Density-matrix conditions for a 10-site piece of the triangular lattice in the extended Hubbard model

The sites, with one orbital each, lie on a triangular grid:

 1       2       3
   4   5   6   7   8
     9  10

The 14 nearest-neighbour bonds are 4–5–6–7–8, 9–10, 1–4, 2–5, 2–6, 3–7, 3–8, 4–9, 5–9, 5–10 and 6–10. The Hamiltonian is H = −t Σ hᵢⱼ + U Σ nᵢ↑nᵢ↓ + V Σ (nᵢ − 1)(nⱼ − 1), where hᵢⱼ = Σσ (c†ᵢσ cⱼσ + h.c.) hops along a bond. Here t = 1, U = 2 and V = 0.5 on the bonds, so energies are in units of t.

We bound E₀, the lowest energy of this finite lattice model with 11 electrons and any spin, by minimizing ⟨H⟩ under conditions that every two-electron density matrix obeys. The dual solutions are verified in interval arithmetic.

Bounds are rounded outwards (lower ones down, upper ones up). Gaps, gains and their percentages come from the printed numbers.

The one-electron levels are −3.322, −2.110, −1.239, −0.460, 0.200, 0.779, 1, 1.306, 1.824 and 2.021, so 11 free electrons leave an open shell, with one in the orbital at 0.779. The best determinant found gives E₀ ≤ −7.9116 and a Lanczos vector of spin 1/2 over 52,920 determinants gives E₀ ≤ −8.2980, a correlation energy of 0.3864.

Averaged over spin rotations and the symmetry (3↔8), the one- and two-electron density matrices have 1883 distinct entries, which fix ⟨H⟩ and are tied by ⟨Σnᵢ⟩ = 11 and ⟨c†c(Σnᵢ − 11)⟩ = 0. Condition D asks for ⟨A†A⟩ ≥ 0 for every combination A of products cc, which gives blocks of 55 singlet and 45 triplet pairs. Alone, it lets all 55 electron pairs take the ground state of two electrons with the one-body terms divided by 10, after the products of charges are expanded. That energy is at least −0.8315 for a singlet and −0.8289 for a triplet, so E₀ ≥ 7 + 55×(−0.8315) = −38.7325. This puts 6.89 electrons in one orbital.

Q does the same for c†c†, and G for c†c less a constant, with 100 charge and 100 spin operators. T1 and T2 ask for ⟨A†A + AA†⟩ ≥ 0 with A made of ccc or of c†cc, in which three-electron terms cancel. Here their terms lie on at most two sites or on one of the 21 connected triples. Symmetry splits the blocks further.

conditions | largest block | seconds | E₀ ≥ | gap/correlation energy
DQ | 46 | 2.2 | −9.414 | 289%
DG | 82 | 4.9 | −8.624 | 84%
DQG | 82 | 5.1 | −8.5047 | 53%
DQG + T1 | 112 | 7.1 | −8.4736 | 45%
DQG + T2 terms within a bond | 84 | 6.7 | −8.5047 | 53%
DQG + T2 terms on any two sites | 228 | 7.5 | −8.4887 | 49%
DQG + T1 + T2 | 345 | 21 | −8.4158 | 30%

The optima found violate the missing conditions by these lowest eigenvalues, for A with a unit vector of coefficients over distinct products of spin orbitals.

optimum | Q (singlet, triplet) | G (charge, spin) | T1 (spin ½, 3/2) | T2 (spin ½, 3/2)
D | −4.4, −4.4 | −23, −31 | −4.2, −2.4 | −21, −21
DQ | imposed | −0.63, −0.11 | −0.19, −0.086 | −0.49, −0.17
DG | −0.057, −0.016 | imposed | −0.031, ≥ 0 | −0.044, −0.013
DQG | imposed | imposed | −0.011, ≈ 0 | −0.013, −0.011
DQG + T1 | imposed | imposed | imposed | −0.0079, −0.0098

A most violated T2 operator at the DQG optimum has 1%, 75% and 24% of its weight on one, two and three sites. Of the 0.0889 that T1 and T2 gain together, T1 alone brings 35% and T2 within bonds 0%. Taking one block out of DQG lowers its unrounded bound by 0.741 for G's charge block, 0.154 for G's spin block, 0.085 for D's singlets, 0.068 for Q's singlets, 0.015 for Q's triplets and 0.002 for D's triplets. Some of the uncertified optimal moments compare with the symmetry-averaged trial state's as follows.

moment | DQ | DQG | all five | trial state
⟨n₁⟩ | 1.196 | 1.268 | 1.266 | 1.304
⟨n₂⟩ | 1.168 | 1.255 | 1.258 | 1.291
⟨n₃⟩ | 1.119 | 1.052 | 1.051 | 0.922
⟨n₄⟩ | 1.058 | 1.082 | 1.081 | 1.095
⟨n₅⟩ | 0.957 | 0.850 | 0.850 | 0.842
⟨n₁↑n₁↓⟩ | 0.240 | 0.320 | 0.324 | 0.356
⟨n₂↑n₂↓⟩ | 0.210 | 0.324 | 0.331 | 0.365
⟨n₃↑n₃↓⟩ | 0.175 | 0.169 | 0.180 | 0.137
⟨n₄↑n₄↓⟩ | 0.179 | 0.239 | 0.250 | 0.265
⟨n₅↑n₅↓⟩ | 0.125 | 0.132 | 0.142 | 0.149
⟨h₁₄⟩ | 1.398 | 1.406 | 1.418 | 1.391
⟨h₂₅⟩ | 1.084 | 1.279 | 1.282 | 1.319
⟨h₂₆⟩ | 0.667 | 0.698 | 0.699 | 0.671
⟨h₃₇⟩ | 0.740 | 0.729 | 0.737 | 0.508
⟨h₃₈⟩ | 0.962 | 1.131 | 1.135 | 1.701
⟨S₁·S₄⟩ | −0.405 | −0.276 | −0.271 | −0.246
⟨S₂·S₅⟩ | −0.260 | −0.223 | −0.221 | −0.217
⟨S₂·S₆⟩ | −0.088 | −0.050 | −0.046 | −0.038
⟨S₃·S₇⟩ | −0.114 | −0.081 | −0.070 | −0.014
natural occupation 5 | 1.681 | 1.848 | 1.853 | 1.905
natural occupation 6 | 0.638 | 0.657 | 0.636 | 0.991
natural occupation 7 | 0.542 | 0.486 | 0.484 | 0.072

As the electron number N varies, the first three rungs give these lower bounds.

N | best determinant | trial spin | E₀ ≤ | DQ | DG | DQG | last gap/correlation energy
7 | −11.799 | 1/2 | −12.050 | −12.682 | −12.156 | −12.142 | 37%
8 | −11.706 | 0 | −12.096 | −12.861 | −12.197 | −12.181 | 22%
9 | −10.895 | 1/2 | −11.266 | −12.239 | −11.475 | −11.442 | 47%
10 | −9.667 | 0 | −10.125 | −11.082 | −10.327 | −10.278 | 33%
11 | −7.9116 | 1/2 | −8.2980 | −9.414 | −8.624 | −8.5047 | 53%
12 | −5.866 | 1 | −6.151 | −7.329 | −6.511 | −6.315 | 58%
13 | −3.297 | 1/2 | −3.596 | −4.672 | −3.947 | −3.698 | 34%